A sum of squares for three coupled anharmonic coordinates

(a) A particle in three dimensions has H = −∇² + V with V = x⁴ + 9x²z² + z⁴/2 − xy/2 + y²/4 (ħ²/2m = 1). E₀ is its lowest energy. Enclose E₀ between a sum of squares and a Gaussian.
(b) As in (a), with V = 4x⁴ + 9x²z² + z⁴/2 − xy/2 + y²/4.
(c) As in (a), with V = 9x⁴ + 9x²z² + z⁴/2 − xy/2 + y²/4.

Bounds are rounded outwards (lower ones down, upper ones up). Gaps and percentages come from the rounded numbers as printed.

(a) For any real vector field W, H = ΣAᵢ†Aᵢ + U with Aᵢ = ∂ᵢ + Wᵢ and U = V + div W − |W|². So E₀ ≥ min U.

W = (x/3, y/3, z/3) has div W = 1 and |W|² = x²/9 + y²/9 + z²/9, so
  U = x⁴ + 9x²z² + z⁴/2 − x²/9 − xy/2 + 5y²/36 − z²/9 + 1
    = (x² + z²/4 − 11/36)² + (7/16)(z² − 5/21)² + 17x²z²/2 + (1/2)(x − y/2)² + y²/72 + z²/4 + 500/567
and E₀ ≥ 500/567 > 0.88.

W = (x, y/3, z) has div W = 7/3 and |W|² = x² + y²/9 + z², so
  U = x⁴ + 9x²z² + z⁴/2 − x² − xy/2 + 5y²/36 − z² + 7/3
    = (x² + z²/2 − 3/4)² + (1/4)(z² − 1/2)² + 8x²z² + (1/2)(x − y/2)² + y²/72 + 41/24
and E₀ ≥ 41/24 > 1.70.

W = (6x/5 − 3y/20, 2y/5 − 3x/20, z) has div W = 13/5 and |W|² = 117x²/80 − 12xy/25 + 73y²/400 + z², so
  U = x⁴ + 9x²z² + z⁴/2 − 117x²/80 − xy/50 + 27y²/400 − z² + 13/5
    = (x² + 5z²/8 − 127/160)² + (7/64)(z² − 3/20)² + 31x²z²/4 + (1/8)(x − 2y/25)² + 667y²/10000 + z²/40 + 787/400
and E₀ ≥ 787/400 > 1.96.

Upper bound. Let ψ² be Gaussian with covariance C = [[α, κ, 0], [κ, β, 0], [0, 0, δ]] and mean 0, so that its kinetic energy is tr C⁻¹/4. Here ⟨V⟩ = 3α² + 9αδ + 3δ²/2 − κ/2 + β/4. With α = 1/4, β = 1, δ = 1/4 and κ = 0, E₀ ≤ (1 + 1/4 + 1) + (3/16 + 9/16 + 3/32 + 1/4) = 107/32 < 3.35.

So 1.96 ≤ E₀ ≤ 3.35, a gap of 43% of the zero-point energy (3.25). Numerically (uncertified) E₀ ≈ 3.232. On the same scale the lower bounds 0.88, 1.70 and 1.96 miss it by 72%, 47% and 39%, and the upper by 3.6%.

(b) W = (x/3, y/3, z/3) has div W = 1 and |W|² = x²/9 + y²/9 + z²/9, so
  U = 4x⁴ + 9x²z² + z⁴/2 − x²/9 − xy/2 + 5y²/36 − z²/9 + 1
    = 4(x² + z²/8 − 5/36)² + (7/16)(z² + 2/63)² + 8x²z² + (x − y/4)² + 11y²/144 + 523/567
and E₀ ≥ 523/567 > 0.92.

W = (5x/3, y/3, z) has div W = 3 and |W|² = 25x²/9 + y²/9 + z², so
  U = 4x⁴ + 9x²z² + z⁴/2 − 25x²/9 − xy/2 + 5y²/36 − z² + 3
    = 4(x² + 5z²/16 − 59/144)² + (7/64)(z² + 1/9)² + 13x²z²/2 + (1/2)(x − y/2)² + y²/72 + 377/162
and E₀ ≥ 377/162 > 2.32.

W = (37x/20 − y/10, 9y/20 − x/10, 11z/10) has div W = 17/5 and |W|² = 1373x²/400 − 23xy/50 + 17y²/80 + 121z²/100, so
  U = 4x⁴ + 9x²z² + z⁴/2 − 1373x²/400 − xy/25 + 3y²/80 − 121z²/100 + 17/5
    = 4(x² + 5z²/16 − 277/640)² + (7/64)(z² − 117/200)² + 13x²z²/2 + (3/100)(x − 2y/3)² + 29y²/1200 + 209061/80000
and E₀ ≥ 209061/80000 > 2.61.

Upper bound. Here ⟨V⟩ = 12α² + 9αδ + 3δ²/2 − κ/2 + β/4. With α = 1/6, β = 1, δ = 1/3 and κ = 0, E₀ ≤ (3/2 + 1/4 + 3/4) + (1/3 + 1/2 + 1/6 + 1/4) = 15/4 = 3.75.

So 2.61 ≤ E₀ ≤ 3.75, a gap of 31% of the zero-point energy (3.66). Numerically (uncertified) E₀ ≈ 3.658. On the same scale the lower bounds 0.92, 2.32 and 2.61 miss it by 75%, 37% and 29%, and the upper by 2.5%.

(c) W = (2x/5, 2y/5, 2z/5) has div W = 6/5 and |W|² = 4x²/25 + 4y²/25 + 4z²/25, so
  U = 9x⁴ + 9x²z² + z⁴/2 − 4x²/25 − xy/2 + 9y²/100 − 4z²/25 + 6/5
    = 9(x² + z²/6 − 3/25)² + (1/4)(z² + 2/5)² + 6x²z² + 2(x − y/8)² + 47y²/800 + 644/625
and E₀ ≥ 644/625 > 1.03.

W = (2x, y/3, z) has div W = 10/3 and |W|² = 4x² + y²/9 + z², so
  U = 9x⁴ + 9x²z² + z⁴/2 − 4x² − xy/2 + 5y²/36 − z² + 10/3
    = 9(x² + 2z²/9 − 1/4)² + z⁴/18 + 5x²z² + (1/2)(x − y/2)² + y²/72 + 133/48
and E₀ ≥ 133/48 > 2.77.

W = (9x/4 − y/10, 9y/20 − x/10, 11z/10) has div W = 19/5 and |W|² = 2029x²/400 − 27xy/50 + 17y²/80 + 121z²/100, so
  U = 9x⁴ + 9x²z² + z⁴/2 − 2029x²/400 + xy/25 + 3y²/80 − 121z²/100 + 19/5
    = 9(x² + 7z²/30 − 703/2400)² + (1/100)(z² + 81/80)² + 24x²z²/5 + (1/5)(x + y/10)² + 71y²/2000 + 193123/64000
and E₀ ≥ 193123/64000 > 3.01.

Upper bound. Here ⟨V⟩ = 27α² + 9αδ + 3δ²/2 − κ/2 + β/4. With α = 1/6, β = 1, δ = 1/3 and κ = 0, E₀ ≤ (3/2 + 1/4 + 3/4) + (3/4 + 1/2 + 1/6 + 1/4) = 25/6 < 4.17.

So 3.01 ≤ E₀ ≤ 4.17, a gap of 28% of the zero-point energy (4.08). Numerically (uncertified) E₀ ≈ 4.075. On the same scale the lower bounds 1.03, 2.77 and 3.01 miss it by 75%, 32% and 26%, and the upper by 2.3%.